Temple's bound for H₆⁵⁺ as a piece of the body-centred cubic lattice

Nuclei 1–6, each of charge 1, are fixed at (0,1,1), (1,0,0), (2,1,1), (2,3,1), (3,0,0) and (3,2,2), in units of 3/√3. An electron in ℝ³, at distances r₁, …, r₆ from them, has H = −½Δ − 1/r₁ − … − 1/r₆ in atomic units. We enclose its ground energy E from a trial function's mean ⟨H⟩ and variance σ².

Bounds are rounded outwards (lower ones down, upper ones up), and gaps come from the printed numbers. Each basis's ⟨H⟩ and Eckart's numerator are rounded up, and ρ and Eckart's denominator down.

The point group is C₁, and no two sites are equivalent. The distances, which the sums use unrounded, are
site | to 1 | to 2 | to 3 | to 4 | to 5 | to 6 | others' charge/distance, summed | ⟨H⟩ in its 1s orbital
1 | 0 | 3 | 3.46 | 4.90 | 5.74 | 5.74 | 1.17 | −1.67
2 | 3 | 0 | 3 | 5.74 | 3.46 | 6 | 1.30 | −1.79
3 | 3.46 | 3 | 0 | 3.46 | 3 | 3 | 1.58 | −2.06
4 | 4.90 | 5.74 | 3.46 | 0 | 5.74 | 3 | 1.17 | −1.67
5 | 5.74 | 3.46 | 3 | 5.74 | 0 | 4.90 | 1.17 | −1.67
6 | 5.74 | 6 | 3 | 3 | 4.90 | 0 | 1.21 | −1.70

If ρ is at most the next level, then ⟨(H−E)(H−ρ)⟩ ≥ 0, so E ≥ ⟨H⟩ − σ²/(ρ − ⟨H⟩) once ⟨H⟩ < ρ. Birman–Schwinger with N Sturmian shells on each of the 6 sites and a bounded tail certifies these floors under the first three levels:
N | lowest | second | third | time
2 | −3.57 | −3.57 | −3.56 | 70 ms
4 | −2.27 | −2.15 | −2.10 | 0.2 s
6 | −2.14 | −1.91 | −1.81 | 0.9 s
8 | −2.120 | −1.860 | −1.759 | 8.0 s
So take ρ = −1.86.

As a first trial function u, add up
e^(−0.8r₁²);
3e^(−0.8r₂²);
3e^(−0.1r₃²) + 10e^(−0.8r₃²);
e^(−0.8r₄²);
2e^(−0.8r₅²);
2e^(−0.8r₆²).
With T = −½Δ and V = T − H, normalized u has ⟨T⟩ = 0.400, ⟨V⟩ = 2.434, ‖Tu‖² = 0.588, 2⟨Tu,Vu⟩ = 2.782 and ⟨V²⟩ = 6.705. So ⟨H⟩ is in [−2.035, −2.034] and σ² = ‖Hu‖² − ⟨H⟩² ≈ 0.588 − 2.782 + 6.705 − 4.139, from unrounded integrals, is at most 0.373, which gives E ≥ −2.035 − 0.373/0.174 ≥ −4.18.

Now give each site Gaussians with exponents 0.02×2.5ʲ, j = 0–31 for s, 1–10 for p, 1–6 for d and 2–4 for f; the interval integrals take 27 s. Temple uses the Ritz vector, and Lehmann's bound is Temple's maximized over the basis, which grows in j or in angular momentum, whichever gives the smaller σ². The split is the percentage of σ² within 0.12 of a site, from 0.12 to 1.2, and beyond 1.2 (uncertified).
basis | size | ⟨H⟩ | σ² ≤ | split | Temple | Lehmann | its gap/(−E)
s, j≤3 | 24 | −2.042 | 0.293 | 35/54/11 | −3.66 | −3.50 | 69%
s, j≤6 | 42 | −2.095 | 0.224 | 80/16/4 | −3.05 | −2.87 | 37%
s, j≤10 | 66 | −2.097 | 0.0589 | 73/11/16 | −2.35 | −2.33 | 11%
s, j≤15 | 96 | −2.0972 | 0.0205 | 23/31/46 | −2.184 | −2.172 | 3.5%
sp, j≤15 | 276 | −2.1066 | 0.00684 | 62/11/27 | −2.135 | −2.134 | 1.3%
sp, j≤20 | 306 | −2.1066 | 0.00307 | 17/24/59 | −2.120 | −2.118 | 0.54%
spd, j≤20 | 486 | −2.10752 | 0.000657 | 68/10/22 | −2.1102 | −2.1100 | 0.12%
spd, j≤25 | 516 | −2.107526 | 0.000267 | 20/25/55 | −2.10861 | −2.10841 | 0.042%
spdf, j≤25 | 642 | −2.107562 | 8.13×10⁻⁵ | 59/16/25 | −2.10790 | −2.10784 | 0.013%
spdf, j≤31 | 678 | −2.107562 | 3.97×10⁻⁵ | 15/34/51 | −2.10773 | −2.10768 | 0.0056%
In the last row Temple's bound is 3.97×10⁻⁵/0.248 ≈ 0.00016 under ⟨H⟩, and beats the Sturmian floor −2.120.

Raising the top exponent from 4.9 to 191 divides σ² by 3.8 and lifts Temple's bound by 0.70, while the unrounded ⟨H⟩ moves by 0.002. A missing cusp costs variance in proportion to (charge × ψ)² at the site. The best ψ has |ψ| = 0.081 at {1}, |ψ| = 0.16 at {2}, |ψ| = 0.52 at {3}, |ψ| = 0.072 at {4}, |ψ| = 0.10 at {5} and |ψ| = 0.10 at {6}, which, counting every site, predicts shares of 2%, 8%, 82%, 2%, 3% and 3% (rounded to total 100%); within 0.12 of the sites, the row s, j≤6 has 2%, 7%, 84%, 1%, 3% and 3%.

Leaving out some of the 678 functions moves the two unrounded bounds as follows:
left out | ⟨H⟩ rises by | Lehmann falls by
j>10 | 8.1×10⁻⁶ | 0.15
exponents up to 0.05 | 2.2×10⁻⁷ | 3.5×10⁻⁶
p | 0.00068 | 0.0099
d | 0.00067 | 0.0067
f | 3.6×10⁻⁵ | 0.00056
those on {1} | 0.0014 | 0.0032
those on {2} | 0.0046 | 0.0052
those on {3} | 0.059 | 0.36
those on {4} | 0.0011 | 0.0021
those on {5} | 0.0019 | 0.0074
those on {6} | 0.0018 | 0.0031

The second level's floor from N = 4, −2.15, is under E itself and can't serve as ρ. With ρ = −1.91 from N = 6, Temple's last gap would be 0.00020 in place of 0.00016. Lehmann's method with two levels under ρ = −1.76 gives E ≥ −2.10764. Its floor for the second level, with the second Ritz value, puts that level in [−1.83779, −1.83738], which is [0.26977, 0.27026] above E. By Eckart's inequality, at most (⟨H⟩ − E)/(ρ − E) ≤ 7.8×10⁻⁵/0.247 ≤ 0.00032 of the last Ritz vector's squared norm lies outside the true state. Altogether −2.10764 ≤ E ≤ −2.107562.